A renormalized lower bound for a spin-½ chain with XXZ and X terms

Each site n ∈ ℤ has a spin ½, with Pauli matrices Xₙ, Yₙ, Zₙ, and

H = Σₙ [−XₙXₙ₊₁Zₙ₊₂ − 0.75 Xₙ].

Bound the ground-state energy per site, e, by consistent marginals that a matrix-product tensor compresses.

Bounds are rounded outwards (lower ones down, upper ones up). Gaps come from the printed numbers.

Take the matrix-product state with A(↑) = [[10, −2], [2, 2]] and A(↓) = [[6, 3], [−3, 5]]. On the entries 11, 12, 22 of a symmetric M, its transfer map M → ΣAMAᵀ is [[136, −4, 13], [2, 37, 11], [13, −22, 29]], with leading eigenvalue 137.34. Contracting with the left and right fixed points [[0.898, −0.029], [−0.029, 0.102]] and [[0.898, 0.029], [0.029, 0.102]] (shown rounded) gives ⟨XₙXₙ₊₁Zₙ₊₂⟩ = 0.4182 and ⟨Xₙ⟩ = 0.8627, so e ≤ −1.0652. Bond dimension χ = 32 gives e ≤ −1.080784. The best product state found has −1.028675, which puts the correlation energy at about 0.052109. Gaps to −1.080784, in brackets below, are fractions of that.

Minimizing the energy over density matrices of a window whose left and right marginals agree gives e ≥ −1.25001 on 3 sites (325%), −1.139 on 4 (112%), −1.0885 on 5 (15%), −1.0831 on 6 (4.4%) and −1.0829 on 7 (4.1%), the last in 2 s.

Beyond six sites, keep only ω = (1⊗W⊗1)ρ(1⊗W⊗1)ᵀ, of side 4χ², where W sends the inner spins to the product of their matrices: ↑↑ → [[96, −24], [24, 0]], ↑↓ → [[66, 20], [6, 16]], ↓↑ → [[66, −6], [−20, 16]], ↓↓ → [[27, 33], [−33, 16]], and so on. If R and L multiply in one more spin's matrix on the right and on the left, the next length's ω′ ⪰ 0 has tr_right ω′ = (1⊗R)ω(1⊗R)ᵀ and tr_left ω′ = (L⊗1)ω(L⊗1)ᵀ. The true state meets all these conditions whatever the tensor, so each entry below is a lower bound on e. A column ends when it stalls, closes the gap or grows costly.

sites | side of ρ | the tensor above | a χ = 3 tensor with energy −1.08057 | a χ = 4 tensor with energy −1.08066
8 | 256 | −1.0830 (4.3%), 0.3 s | −1.08108 (0.57%), 0.9 s | −1.08102 (0.45%), 4 s
12 | 4096 | −1.0828 (3.9%), 0.4 s | −1.080861 (0.15%), 2 s | −1.080824 (0.077%), 17 s
16 | 65536 | −1.0828 (3.9%), 0.7 s | −1.080853 (0.13%), 3 s | −1.080817 (0.063%), 30 s
24 | 2²⁴ | not run | −1.080853 (0.13%), 6 s | −1.080817 (0.063%), 59 s

Compression leaves a gap of 0.000033 at best in this table, 64 times smaller than the 0.002116 of seven full sites. A random χ = 2 tensor gives −1.0829 (4.1%) on 12 sites. Altogether −1.080817 ≤ e ≤ −1.080784. The lower bound comes from the table's entry for 24 sites and χ = 4, and the upper from the state with χ = 32, by separate certificates that are not printed.

uncertified mean | optimum on 24 sites, χ = 4 | a trial state of large χ
XₙXₙ₊₁Zₙ₊₂ | 0.4465 | 0.4463
Xₙ | 0.8457 | 0.8459